Stability against breakup of charges (−1, −1, −1, +4) of masses (5, 5, 2, 1) in a plane

Four point charges move in a continuous plane, with H = Σ pᵢ²/2mᵢ + Σᵢ<ⱼ qᵢqⱼ/rᵢⱼ and ħ = 1. Particles 1 to 4 have charges −1, −1, −1, +4 and masses 5, 5, 2, 1. E is the bottom of the spectrum, at zero total momentum, with identical particles symmetric in space. Labels such as 14 name groups of particles. Is there a bound state, and by how much?

All bounds are rounded outwards (lower ones down, upper ones up). Percentages come from the printed numbers and, except the first trial function's, are rounded down.

By the HVZ theorem the continuum starts at the lowest breakup into two fragments. A trial energy proves binding only against lower bounds on those. A fragment with no attraction counts as 0, and a pair with attraction −g/r and ν = 1/mᵢ + 1/mⱼ has −2g²/ν. Triples are bounded below by a verified local energy (Barta) or by their pairs. Upper bounds come from Gaussians or from their own breakups. Rounded outwards:
14, 24: g = 4, ν = 1.2, energy [−26.667, −26.666]
34: g = 4, ν = 1.5, energy [−21.334, −21.333]
124: [−52.801, −52.608], at least 97% below its pair 14
134, 234: [−45.684, −45.536], at least 70% below its pair 14

The breakups, up to symmetry, are:
fragments | their charges | energy
124 + 3 | +2, −1 | [−52.801, −52.608]
134 + 2 | +2, −1 | [−45.684, −45.536]
13 + 24 | −2, +3 | [−26.667, −26.666]
12 + 34 | −2, +3 | [−21.334, −21.333]
123 + 4 | −3, +4 | 0
The lowest is 124 + 3. If the lowest breakup has oppositely charged fragments, their 1/r tail binds them. Here every breakup is of that type. So the system is bound whatever a trial function gives.

A first trial function is exp(−Σ aᵢⱼrᵢⱼ²), with a₁₄ = a₂₄ = 13, a₃₄ = 5.5 and the rest zero. Its kinetic energy is Σaν ≈ (2 × 13 × 1.2 + 5.5 × 1.5) ≈ 39.5. Each ⟨1/r⟩ is √(2π/Ω), where Ω is the pair's resistance in a network of conductances aᵢⱼ: Ω₁₂ = 0.1538, Ω₁₃ = Ω₂₃ = 0.2587, Ω₁₄ = Ω₂₄ = 0.07692, Ω₃₄ = 0.1818. The potential energy is 6.392 + 2 × 4.928 − 8 × 9.038 − 4 × 5.879 ≈ −79.6. The total, about −40.1, is 24% short of −52.801.

Sums of such Gaussians, symmetrized and with every aᵢⱼ locally optimized as a random search adds terms, under a growing cap on their widths, give in ball arithmetic the upper bounds U. Margins are relative, and rounded down.
Gaussians | U | margin below −52.801 | below −52.608 (no proof) | seconds
1 | −53.0 | 0.376% | 0.745% | 0.01
3 | −61.8 | 17.0% | 17.4% | 0.05
8 | −64.2 | 21.5% | 22.0% | 0.2
20 | −64.852 | 22.8% | 23.2% | 0.6
60 | −64.953 | 23.0% | 23.4% | 1.7
200 | −64.959 | 23.0% | 23.4% | 7.6

U first passes −52.801 with one Gaussian. The system is bound, by at least 12.1. A separate splitting of H into triples gives E ≥ −68.17, so the binding energy is at most 15.6.

In the last trial state (⟨1/r⟩ is rounded so as to raise the energy, and ⟨r⟩ is uncertified):
pairs | qᵢqⱼ | ⟨1/r⟩ | ⟨r⟩ | ⟨r⟩ of the pair alone
12 | +1 | 10.356 | 0.153 | –
13, 23 | +1 | 7.9273 | 0.206 | –
14, 24 | −4 | 14.320 | 0.134 | 0.150
34 | −4 | 10.390 | 0.188 | 0.188